A metal ion with 5 nuclei, in a field

An electron spin 1/2 has H = 200 Sᶻ + Σ A S·I (model values, MHz) with 1 × ⁵⁹Co (I = 7/2, A = 50) and 4 × ¹H (I = 1/2, A = −5). Bound the lowest energy E at M = Sᶻ + Σ Iᶻ = −4, 0 and 2.

Bounds are rounded outwards (lower ones down, upper ones up), and the pieces' minima and the coefficients in Hψ/ψ are rounded down. Gains and percentages come from the printed bounds.

A star of bonds has no sign problem, so by Perron–Frobenius each group's total spin K is maximal in the lowest state, K = (7/2, 2). Give each a piece A S·K + βSᶻ − μm, with m = Sᶻ + Kᶻ. These sum to H − μM if Σβ = 200 + μ, and then E ≥ μM + the sum of their minima. Their lower Breit–Rabi levels are −A/4 − μm − ½√(A²(K+½)² + 2Aβm + β²), or AK/2 ± β/2 − μm in the stretched states m = ±(K+½). With μ = 0, β = (200, 0) gives E ≥ −199.583 − 5.000 = −204.583 at every M.

Barta's bound is E ≥ min Hψ/ψ for any ψ > 0, with the off-diagonal elements made negative. View a group as 2K qubits with n up, and take ψ = Π zⁿ. To the diagonal energy, flip-flops add −Σ|A|z(2K − n)/2 with the electron up, and −Σ|A|n/(2z) with it down.

M = −4. The basis state Sᶻ = −1/2, Kᶻ = (−3/2, −2) gives E ≤ −(200 − 50×3/2 + 5×2)/2 = −67.5. With μ = −30 the minima are:
  A = 50, β = 209, at m = −3: −12.5 − 90 − ½√(200² − 62700 + 209²) ≥ −174.925
  A = −5, β = −39, at m = −5/2 (stretched): −5 + 19.5 − 75 ≥ −60.500
So E ≥ −174.925 − 60.500 + 120 = −115.425. With z = (0.82, 0.043), Hψ/ψ is at least:
  electron up, Σn = 1: −126.43 + 45.5n₁ − 2.393n₂, least at (0, 1): −128.823
  electron down, Σn = 2: −17.5 − 55.488n₁ − 55.64n₂, least at (0, 2): −128.78
So E ≥ −128.823 by Barta. Diagonalizing 5 states certifies [−115.232, −115.231], with ⟨Kᶻ⟩ ≈ (−1.74, −2.00).

M = 0. The basis state Sᶻ = −1/2, Kᶻ = (5/2, −2) gives E ≤ −(200 + 50×5/2 + 5×2)/2 = −167.5. With μ = −15.4 the minima are:
  A = 50, β = 208.6, at m = 2: −12.5 + 30.8 − ½√(200² + 41720 + 208.6²) ≥ −158.643
  A = −5, β = −24, at m = −5/2 (stretched): −5 + 12 − 38.5 ≥ −31.500
So E ≥ −158.643 − 31.500 = −190.143. With z = (1.87, 1), Hψ/ψ is at least:
  electron up, Σn = 5: −319.75 + 71.75n₁, least at (1, 4): −248
  electron down, Σn = 6: −17.5 − 38.369n₁, least at (6, 0): −247.714
So E ≥ −248 by Barta. Diagonalizing 10 states certifies [−190.1353, −190.1352], with ⟨Kᶻ⟩ ≈ (2.43, −2.00).

M = 2. The basis state Sᶻ = −1/2, Kᶻ = (7/2, −1) gives E ≤ −(200 + 50×7/2 + 5×1)/2 = −190. With μ = 1.8 the minima are:
  A = 50, β = 182.8, at m = 3: −12.5 − 5.4 − ½√(200² + 54840 + 182.8²) ≥ −196.965
  A = −5, β = 19, at m = −1/2: 1.25 + 0.9 − ½√(12.5² + 95 + 19²) ≥ −10.222
So E ≥ −196.965 − 10.222 + 3.6 = −203.587. With z = (3.26, 43.6), Hψ/ψ is at least:
  electron up, Σn = 7: −989 + 106.5n₁ + 106.5n₂, least at (7, 0): −243.5
  electron down, Σn = 8: −17.5 − 32.669n₁ + 2.442n₂, least at (7, 1): −243.741
So E ≥ −243.741 by Barta. Diagonalizing 9 states certifies [−202.0531, −202.0530], with ⟨Kᶻ⟩ ≈ (3.46, −1.00).

Each bound's distance from the upper end of E's enclosure, relative to that end's gain below the basis state. The last two bounds optimize a log ψ that is quadratic in the n's:
M | gain | pieces | Barta | quadratic, lower | quadratic, upper
−4 | 47.731 | 0.41% | 28% | −115.232 (<0.01%) | −115.231 (<0.01%)
0 | 22.6352 | 0.034% | 256% | −190.1354 (<0.01%) | −190.1352 (<0.01%)
2 | 12.053 | 13% | 346% | −202.89 (6.9%) | −202.0527 (<0.01%)